Stark shift of propioloyl fluoride at 8 kV/cm

Treat propioloyl fluoride (SMILES C#CC(=O)F) as a rigid rotor with principal axes a, b and c, ignoring nuclear spin. Its calculated dipole (B3LYP/def2-SVPD) is 3.14 D along the a axis and 0.76 D along the b axis. With no angular momentum about the field, a state is a function of the field's direction n = (x, y, z) in the frame (a, b, c). In GHz, with its rounded rotational constants, a coupling of 0.5034 per D·kV/cm and L = −i n×∇ on the unit sphere,

H = 11.8 L_x² + 4.13 L_y² + 3.06 L_z² − 12.6x − 3.1y.

Bound its lowest eigenvalue E, and how well 8 kV/cm orients the dipole. All claims are about this model, not about experiment.

Bounds, including derived ones and any figure marked "at least", are rounded outwards (lower ones down, upper ones up), and the field term's minimum is rounded down. Gaps and percentages come from the printed bounds.

The field term alone gives E ≥ −12.9758. To use the kinetic energy, take Barta's bound E ≥ min Hψ/ψ with ψ = exp(k·n). The linear part of this local energy is (7.19k_x − 12.6)x + (14.86k_y − 3.1)y, when k_z = 0, and the rest is −11.8(n×k)_x² − 4.13(n×k)_y² − 3.06(n×k)_z². Cancelling the linear part, with k ≈ (1.75, 0.209, 0), proves E ≥ −13.20, worse than before. The better choice k = (1, 0.15, 0) has

Hψ/ψ ≈ −5.41x − 0.871y − 0.0689x² + 0.918xy − 3.06y² − 4.3955z².

Add 4.396(x² + y² + z² − 1), which is zero, and complete the squares:

4.327(x + 0.1061y − 0.6251)² + 1.287(y − 0.1154)² + 0.0005z² − 6.1041.

Done in exact fractions, this gives E ≥ −6.105.

From above, k = (1.23, 0.17, 0) has |⟨n⟩| = coth 2|k| − 1/(2|k|) = 0.611353, with |k| = 1.24169, and energy (0.611353/1.24169)(3.595·1.23² + 7.43·0.17² − 12.6·1.23 − 3.1·0.17). Hence E ≤ −5.106.

For a convergent ladder, keep the spherical harmonics up to J, and within the rest replace the field term by its minimum, about −12.9758. That lowers H and leaves only shell J + 1 coupled; higher shells lie above 3.06(J + 2)(J + 3) − 12.9758. At J = 0 the coupled levels solve E = −12.6²/[3(−5.79 − E)] − 3.1²/[3(1.88 − E)], the rest of shell 1 lies at 2.95, and the bound is the least of all these.

J | lower | Ritz (upper) | gap/|E| | time
0 | −11 | 0 | 214% | 5 ms
1 | −5.62 | −4.63 | 19% | 5 ms
2 | −5.155 | −5.130 | 0.49% | 7 ms
3 | −5.14808 | −5.14783 | 0.0049% | 6 ms
4 | −5.1480349 | −5.1480337 | 2.3×10⁻⁵% | 9 ms
5 | −5.1480348 | −5.1480347 | 1.9×10⁻⁶% | 9 ms

So the exponentials miss E by 19% from below and 0.82% from above, and the ladder passes them at J = 1 and J = 2. Second-order perturbation theory, −(12.6²/7.19 + 3.1²/14.86)/3 = −7.58, is too low by at least 2.4. Harmonic libration about the field, with quanta 8.911 and 10.89, gives half their sum less 12.9758, or −3.075, too high by at least 2.0. Taken alone, the dipole along a gives [−5.0141, −5.0140] and the dipole along b gives [−0.21349, −0.21348]; their sum is too low by at least 0.079.

E is concave in the field, and its slope against the relative field is −√(12.6² + 3.1²)⟨cos⟩, for the angle between dipole and field. At 7.92 and 8.08 kV/cm it is at least −5.06882 and −5.22752, against at most −5.14803 midway. So (−5.06882 + 5.14803)/0.01 ≤ √(12.6² + 3.1²)⟨cos⟩ ≤ (−5.14803 + 5.22752)/0.01, and for propioloyl fluoride ⟨cos⟩ lies in [0.6104, 0.6127]. The last Ritz state has ⟨n⟩ = (0.609, 0.086, 0), uncertified, for a dipole along (0.971, 0.239, 0). The next eigenvalue of this H, 7.19 above E without a field, lies in [8.835910, 8.835911] by the last row's matrices, which is 13.9839 to 13.9840 above it.

Gaps and ratios use the printed bounds unless stated. Intermediate decimals and uncertified values are each rounded from full precision, but the libration estimate uses the printed ones. The comparisons with E use the table's best bounds, which are tighter than the worked exponentials'.